Boundary terms in a cluster bound for the spinless model with two repulsions on the square lattice at n = 1/2

Spinless fermions move on an infinite two-dimensional lattice. The bond vectors, in the lattice basis, are of two types:
  α: (1,0), (0,1), with t = 1, V = 6
  β (farther pairs): (1,1), (1,−1), with t = 0, V = 4.5
Each site has eight bonds.

  H = Σ_bonds [−t T_ij + V q_i q_j],

with T_ij = c†_i c_j + h.c. and q_i = n_i − ½. There are n = 1/2 fermions per site, and e is the ground-state energy per site.

Take the cluster 00 01 02 10 11 12 20 21 22, with sites numbered 1 to 9 in that order. Sites are named by position, so 10 is the site at (1,0). Which equalities between the means of equivalent operators raise its lower bound on e most, once the weights of H's own terms are optimized?

Bounds are rounded outwards (lower ones down, upper ones up). Gaps and percentages come from the printed numbers.

Averaging a ground state over the lattice's symmetries keeps its energy and gives equivalent terms equal means. So if a cluster operator h has the same total coefficient, for each type of term, as one cell of H, then e = ⟨h⟩, which is at least the lowest level λ of h over all sectors of particle number. Particle–hole symmetry makes a chemical potential unnecessary. A cluster's means refer to the lowest state of h, or to a mixture if there are several. The cluster has the bonds α 12 14 23 25 36 45 47 56 58 69 78 89, β 15 24 26 35 48 57 59 68. Equal weights give
  h = −(1/6)(T_12 + T_14 + T_23 + T_25 + T_36 + T_45 + T_47 + T_56 + T_58 + T_69 + T_78 + T_89) + (q_1 q_2 + q_1 q_4 + q_2 q_3 + q_2 q_5 + q_3 q_6 + q_4 q_5 + q_4 q_7 + q_5 q_6 + q_5 q_8 + q_6 q_9 + q_7 q_8 + q_8 q_9) + 1.125(q_1 q_5 + q_2 q_4 + q_2 q_6 + q_3 q_5 + q_4 q_8 + q_5 q_7 + q_5 q_9 + q_6 q_8),
and e ≥ −2.37098. The largest sector has 126 states. Some of the means that should agree are (uncertified)
  T_12 0.134, T_25 0.088.
The optimized weights round to
  h = −1.34(T_12 + T_14 + T_23 + T_36 + T_47 + T_69 + T_78 + T_89)/8 − 0.66(T_25 + T_45 + T_56 + T_58)/4 + 10.23(q_1 q_2 + q_1 q_4 + q_2 q_3 + q_3 q_6 + q_4 q_7 + q_6 q_9 + q_7 q_8 + q_8 q_9)/8 + 1.77(q_2 q_5 + q_4 q_5 + q_5 q_6 + q_5 q_8)/4 + 2.71(q_1 q_5 + q_3 q_5 + q_5 q_7 + q_5 q_9)/4 + 6.29(q_2 q_4 + q_2 q_6 + q_4 q_8 + q_6 q_8)/4.
With 0, 1, 2, … fermions the lowest levels are about 5.25, 2.00, −1.01, −2.355, −2.355, −2.355, −2.355, −1.01, 2.00, 5.25. The proved minimum gives e ≥ −2.35509. A separate certificate, not shown, has less rounded coefficients, and its own minimum over all particle numbers gives −2.35481.

Upper bounds come from trial states. Uncorrelated sites, filled at random, have energy 0. A Hartree–Fock state in a doubled cell (densities that differ by up to 0.97 on equivalent sites) gives e ≤ −2.33246. Separate strips holding 17/20 of the bonds, in matrix-product states of bond dimension 50, give e ≤ −1.48007. A gap is the distance from a lower bound to −2.33246, relative to the energy 2.33246 gained over the uncorrelated sites.

If operators F and G are equivalent in the lattice, a multiple of F − G may be added to h, and the best one forces ⟨F⟩ = ⟨G⟩. Below, operators are averaged over the permutations generated by (2 4)(3 7)(6 8) and (1 3)(4 6)(7 9). For the three types of operator whose means disagree most, among simple ones on up to three orbitals, imposing just the most violated relation gives
  q_5 T_24 − q_1 T_24, with mean 0.011: e ≥ −2.35454;
  q_1 q_3 − q_2 q_8, with mean 0.008: e ≥ −2.34713;
  q_2 T_48 − q_1 T_35, with mean 0.005: e ≥ −2.35473.
Each step below makes such trials and keeps the best, reoptimizing all coefficients. An arrow is a translation, and ~ another symmetry.
step | F | G | their sites | ⟨F⟩, ⟨G⟩ before | both after | lower bound | its rise as a share of the starting gap
1 | q_1 q_3 | q_2 q_8 | 00 02 ~ 01 21 | 0.231, 0.223 | 0.233 | −2.34713 | 34%
2 | q_2 T_17 | q_1 T_28 | 01 00 20 ~ 00 01 21 | 0.002, −0.003 | −0.004 | −2.34555 | 7.1%
3 | q_1 T_26 | q_2 T_57 | 00 01 12 ~ 01 11 20 | 0.004, −0.0002 | −0.0001 | −2.34541 | 0.6%
4 | q_1 T_35 | q_2 T_48 | 00 02 11 ~ 01 10 21 | 0.004, −0.0003 | −0.0005 | −2.34532 | 0.4%

At step 2 the largest mismatch, 0.011 between q_1 T_24 and q_5 T_24, would have gained 0.00028, against 0.00158 for the one kept.

Optimizing the weights of H's terms imposes 3 relations and gives −2.35481. Whole families add to that:
family | more relations | lower bound | share of that gap closed
+ q_i q_j | 1 | −2.34713 | 34%
+ q_k T_ij | 7 | −2.34933 | 25%
+ the families on up to two orbitals together | 1 | −2.34713 | 34%
+ the families on up to three orbitals together | 8 | −2.34438 | 47%
The single families' largest mismatches at the optimized weights are q_1 q_3 0.231 against q_2 q_8 0.223; q_5 T_24 0.005 against q_1 T_24 −0.006.
The last row took 0.3 s from a warm start, and the four chosen relations reach 91% of its gain over their starting point.

The gap 0.01192 of the best bound splits among the terms of H by the difference of their uncertified means:
term | coefficient per site | mean in the bound | in the best trial state | part of the gap
T_ij on α bonds | −2 | 0.09841 | 0.08155 | 0.03372
q_i q_j on α bonds | 12 | −0.00465 | −0.00333 | 0.01584
q_i q_j on β bonds | 9 | −0.23241 | −0.23661 | −0.03780
These approximate parts add up to 0.01176.

Result: −2.34438 ≤ e ≤ −2.33246, a gap of 0.51%. The lower bound comes from adding the families on up to three orbitals together, by a separate certificate that is not shown.